Casimir bounds for Fe₇ as a sulfide-bridged trigonal prism with one end capped

Sites 1, 5, 6, 7 are Fe²⁺ (s = 2); sites 2, 3, 4 are Fe³⁺ (s = 5/2). H = Σ J Sᵢ·Sⱼ over 12 bonds (model values, cm⁻¹):
J = 400 on 2–3, 2–4, 3–4
J = 250 on 1–2, 1–3, 1–4
J = 200 on 2–5, 3–6, 4–7
J = 150 on 5–6, 5–7, 6–7
Bound E₀, the lowest of its 135,000 energies, by splitting H into solvable pieces.

Bounds, including those in the coupled state's steps, are rounded outwards (lower ones down, upper ones up). Gaps, the slack and its shares come from the printed numbers.

If H is a sum of pieces, E₀ is at least the sum of their lowest eigenvalues. S(A) sums the spins on the sites A, so S(A)² = Σ s(s+1) + 2Σ Sᵢ·Sⱼ. Two such spins of sizes a and b, coupled to c (written a ⊗ b → c), have S(A)·S(B) = [c(c+1) − a(a+1) − b(b+1)]/2. Images are under the 6 symmetries generated by (3 4)(6 7) and (2 3)(5 6).

Minimizing each bond, E₀ ≥ −3×250×2×(5/2 + 1) − 3×400×(5/2)×(5/2 + 1) − 3×200×2×(5/2 + 1) − 3×150×2×(2 + 1) = −22650. That would need S₂·S(1,3,4,5) = −2×7 − 2×8.75 = −31.5, below its minimum −25.

A star is a site with some of its neighbours. A linear program shares the couplings among stars:
  200 S₂·S(1,3,4,5) ≥ −200×(5/2)×(9 + 1) = −5000; likewise S₃·S(1,2,4,6) and S₄·S(1,2,3,7)
  50 S₁·S(2,3,4) ≥ −50×2×(15/2 + 1) = −850
  75 S₅·S(6,7) ≥ −75×2×(4 + 1) = −750; likewise S₆·S(5,7) and S₇·S(5,6)
Pairs in several pieces get their full J: 200 + 50 = 250 on 1–2; 2×200 = 400 on 2–3; 2×75 = 150 on 5–6 (and pairs equivalent by symmetry). So E₀ ≥ −3×5000 − 850 − 3×750 = −18100. No weights do better: ⟨Sᵢ·Sⱼ⟩ = −17/3 on 1–2, 1–3, 1–4; −43/6 on 2–3, 2–4, 3–4; −5 on 2–5, 3–6, 4–7, 5–6, 5–7, 6–7 obeys all such inequalities at this energy. But it makes S(1,2,3,4)² = 32.25 + 2×(−3×17/3 − 3×43/6) = −44.75, below its minimum 0.75.

Adding triangles and tetrahedra:
  125 S(1,2,3,4)² ≥ 125×(1/2)×(3/2) = 93.75
  75 S(2,3,4)² ≥ 75×(1/2)×(3/2) = 56.25
  75 S(5,6,7)² ≥ 0
  200 S₂·S₅ ≥ −200×2×(5/2 + 1) = −1400; likewise S₃·S₆ and S₄·S₇
Pairs in several pieces get their full J: 250 + 150 = 400 on 2–3 (and pairs equivalent by symmetry). Subtract the squares' s(s+1) terms, 350×6 + 600×8.75 = 7350. So E₀ ≥ 93.75 + 56.25 − 3×1400 − 7350 = −11400. Bicliques such as S(1,2)·S(3,4) gain nothing.

S(A)², S(B)² and S(A)·S(B) commute, so mixed pieces are solvable too, bonded or not:
  2 S₁·S(2…7) + 39 S(2…7)² is least at 2 ⊗ 1/2 → 3/2: 2×(−1.5) + 39×0.75 = 26.25
  92 S₂·S(1,3,4,5) + 23 S(1,3,4,5)² is least at 5/2 ⊗ 5 → 5/2: 92×(−15) + 23×30 = −690 [3 images]
  −48 S₅·S(1,3,4) + 16 S(1,3,4)² is least at 2 ⊗ 3 → 5: −48×6 + 16×12 = −96 [3 images]
  30 S₅·S(2,6,7) + 6 S(2,6,7)² is least at 2 ⊗ 9/2 → 5/2: 30×(−11) + 6×24.75 = −181.5 [3 images]
  −88 S₅·S(3,4) + 30 S(3,4)² is least at 2 ⊗ 2 → 4: −88×4 + 30×6 = −172 [3 images]
Pairs in several pieces get their full J: 92 + 2×46 + 2×32 + 2 = 250 on 1–2; 46 + 2 − 48 = 0 on 1–5; 2×92 + 78 + 60 + 46 + 32 = 400 on 2–3; 92 + 78 + 30 = 200 on 2–5; 78 + 46 + 12 − 48 − 88 = 0 on 2–6; 78 + 2×30 + 12 = 150 on 5–6 (and pairs equivalent by symmetry). Subtract the squares' s(s+1) terms, 339×6 + 549×8.75 = 6837.75. So E₀ ≥ 26.25 − 3×690 − 3×96 − 3×181.5 − 3×172 − 6837.75 = −10230.

Any state's mean energy bounds E₀ from above. A collinear state with 3, 4, 5 down frustrates 1–2, 3–4, 6–7 and gives −2×2500 − 2×1250 − 3×1000 − 2×600 + 600 + 1250 + 2500 = −7350. In a coupled state Sᵢ acts as gᵢS(A) (projection theorem), with g = 1 at first. Joining A to B adds the energy K times the product S(A)·S(B), where K = Σ J gᵢgⱼ over the bonds between them:
  Align S(1,2) to 9/2: g = 4/9 for s = 2 and 5/9 for s = 5/2, inner bonds 250×5 = 1250.
  Align S(4,5) to 9/2: g = 4/9 for s = 2 and 5/9 for s = 5/2.
  S(4,5) with S₇, 9/2 ⊗ 2 → 5/2: product (8.75 − 24.75 − 6)/2 = −11, K = 200×(5/9) + 150×(4/9) = 1600/9, energy −17600/9; g scales by (24.75 − 11)/8.75 = 11/7 and −4/7.
  S(1,2) with S(4,5,7), 9/2 ⊗ 5/2 → 2: product (6 − 24.75 − 8.75)/2 = −13.75, K = 250×(4/9)×(55/63) + 400×(5/9)×(55/63) + 200×(5/9)×(44/63) > 368.6067, energy < −5068.34; g scales by (24.75 − 13.75)/6 = 11/6 and −5/6.
  S(1,2,4,5,7) with S₆, 2 ⊗ 2 → 4: product (20 − 6 − 6)/2 = 4, K = 150×(−110/189) + 150×(10/21) = −1000/63, energy −4000/63; g scales by 1/2 and 1/2.
  S(1,2,4,5,6,7) with S₃, 4 ⊗ 5/2 → 3/2: product (3.75 − 20 − 8.75)/2 = −12.5, K = 250×(11/27) + 400×(55/108) + 400×(−275/756) + 200×(1/2) = 49150/189, energy < −3250.66.
So E₀ ≤ 1250 − 17600/9 − 5068.34 − 4000/63 − 3250.66 < −9088.0, with S = 3/2.

method | certified E₀ | relative gap to −9759.6
12 bonds | ≥ −22650.0 | 132%
+ 49 stars | ≥ −18100.0 | 85%
+ 6 triangles and tetrahedra | ≥ −11400.0 | 17%
+ 6 bicliques | ≥ −11400.0 | 17%
13 pieces as above | ≥ −10230.0 | 4.8%
best mixed pieces found (<0.1 s) | ≥ −10220.2 | 4.7%
SDP, ⟨O†O⟩ ≥ 0 for O linear in the spins (6 moments, <0.1 s) | ≥ −11377.3 | 17%
SDP, O quadratic (56 moments, <0.1 s) | ≥ −9970.1 | 2.2%
collinear | ≤ −7350.0 | 25%
coupled | ≤ −9088.0 | 6.9%
matrix-product state (80 multiplets kept, S = 3/2, 1 s) | ≤ −9759.6 | 0

Uncertified ⟨Sᵢ·Sⱼ⟩, averaged over images, in the matrix-product state (coupled state in brackets): −1.10 (−1.81) on 1–2, −3.57 (−2.83) on 2–3, −5.94 (−5.90) on 2–5, −2.40 (−1.77) on 5–6. The last split's slack, −9759.6 + 10230 = 470.4, divides among its pieces by how far their means in that state (from unrounded correlations) exceed their minima:
piece | mean | minimum | share with images
−88 S₅·S(3,4) + 30 S(3,4)² | −107 | −172 | 41%
92 S₂·S(1,3,4,5) + 23 S(1,3,4,5)² | −650 | −690 | 26%
−48 S₅·S(1,3,4) + 16 S(1,3,4)² | −61.5 | −96 | 22%
30 S₅·S(2,6,7) + 6 S(2,6,7)² | −170 | −181.5 | 7%
2 S₁·S(2…7) + 39 S(2…7)² | 43 | 26.25 | 4%